Ground-state energy of a 1:2:1 mixture of vortices with Z = 2, 3 and 20 in 2 dimensions

Classical vortices of the species P, Q and R, with charges Z = 2, 3 and 20, fill a plane in the proportions 1:2:1. The pair energy is −Z_i Z_j ln r. A rigid background of charge density −1 neutralizes them, so a formula unit takes the area 28. Bound E₀, the infimum of the energy per formula unit PQ₂R over all periodic arrangements, with any cell.

Bounds are rounded outwards (lower ones down, upper ones up). Gaps and other differences come from the printed bounds.

Spread each charge over a disc of radius a. That can only lower the repulsions, and the smeared system's field energy is nonnegative. Undoing the self-energy and the change in the background's attraction leaves (Z²/2)(ln a − 1/4) − πZa²/4 per particle (Onsager, Lieb and Narnhofer). With one radius for all, the best area is ΣZ²/ΣZ = 422/28, so a = 2.190 and E₀ ≥ 7.1 (bounds use the unrounded a). It's better to let each cover just the background that it neutralizes, which gives Z²(½ ln a − 3/8):
species | a | bound per particle | number
P | 0.79788 | −1.9516 | 1
Q | 0.97721 | −3.4788 | 2
R | 2.5231 | 35.1002 | 1
The sum is E₀ ≥ 26.191.

Neutral crystals can coexist as thick slabs, and their energies add. The table gives Ewald energies per particle. It has the pure crystals and the best compounds tried (overall or for this composition), whose free parameters are tuned within a range.
formula | structure type | if unmixed | change | value, at most
P | triangular | – | – | −1.94908
Q | triangular | – | – | −3.47315
R | triangular | – | – | 35.34975
QR | checkerboard | 15.93830 | −0.035 | 15.90295
QR₂ | snub square | 22.40878 | −0.023 | 22.38575
QR₂ | double rows (b/a = 3.73) | 22.40878 | −0.022 | 22.38648
P₆R | triangles in triangles | 3.37932 | −0.016 | 3.36345
Q₆R | triangles in triangles | 2.07298 | −0.020 | 2.05261
The lowest combination with the right composition is (3/5) QR + (1/6) P₆R + (7/30) Q₆R, with E ≤ 26.361. Here QR is p4mm with a = 4.796, Q at (0, 0), R at (1/2, 1/2). Here P₆R is p6mm with a = 6.079, R at (0, 0), P at (0.419, 0.838). Here Q₆R is p6mm with a = 6.624, R at (0, 0), Q at (0.425, 0.85). This state is 0.170 above the better smearing bound. Overlaps account (from unrounded values) for under 0.1% (P–P), 2.2% (P–R), 3.1% (Q–Q), 0.9% (Q–R) and 8.5% (R–R), and field energy for the rest.

More generally, replace each pair energy by a smooth h_ij(r) that is no larger. If the matrix of Fourier transforms ĥ_ij(k) is positive semidefinite, the sum of h over all pairs and self-pairs is a sum of squares over k, so keeping k = 0 alone gives E₀ ≥ [Σ n_i n_j ∫(h_ij − v_ij)/28 − Σ n_i h_ii(0)]/2, where n = 1, 2, 1 and v_ij is the true pair energy. A semidefinite program takes h_ij as a Gaussian-smoothed pair energy plus a polynomial in r² times a Gaussian, and interval arithmetic verifies it. Its dual is the relaxed optimum, a set of neighbour shells (uncertified, and counted only above 0.02 neighbours) that no crystal need have. The uniform discs aren't among these functions, which is why a low degree can do worse. The table has the nearest shell of the pairs with R. Gaps are relative to ΣZ² = 422, the coupling of a formula unit.
method | R around P | R around Q | R around R | lower bound | gap | seconds (per Gaussian width)
one radius | – | – | – | 7.1 | 4.6% | –
own radii | – | – | – | 26.191 | 0.040% | –
degree 3 | – | 0.14 at 4.05 | – | 25.16 | 0.28% | 0.3
degree 7 | 0.68 at 3.23 | – | 7.88 at 4.98 | 26.098 | 0.062% | 0.6
degree 15 | 3.01 at 3.20 | 1.81 at 3.38 | 3.25 at 4.91 | 26.255 | 0.025% | 1.5
degree 25 | 3.02 at 3.19 | 1.6 at 3.38 | 3.45 at 4.90 | 26.259 | 0.024% | 3.1
So 26.259 ≤ E₀ ≤ 26.361. For comparison, QR has 4 Q around Q at 4.80, 4 R around Q at 3.39 and 4 R around R at 4.80; P₆R has 2 P around P at 1.56, 2 R around P at 3.16 and 6 R around R at 6.08; Q₆R has 1 Q around Q at 1.72, 2 R around Q at 3.42 and 6 R around R at 6.62.

Do the species mix? For one species with Z = 1 at density 1, the same method proves an energy ε of at least −0.6605588 per particle. By scaling, a fully separated state, whatever its crystals, has E ≥ Σ n Z²(ε + ¼ ln Z) ≥ 26.454, and the pure crystals above give E ≤ 26.455. The combination above is lower, so mixing saves between 0.093 and 0.196 per formula unit.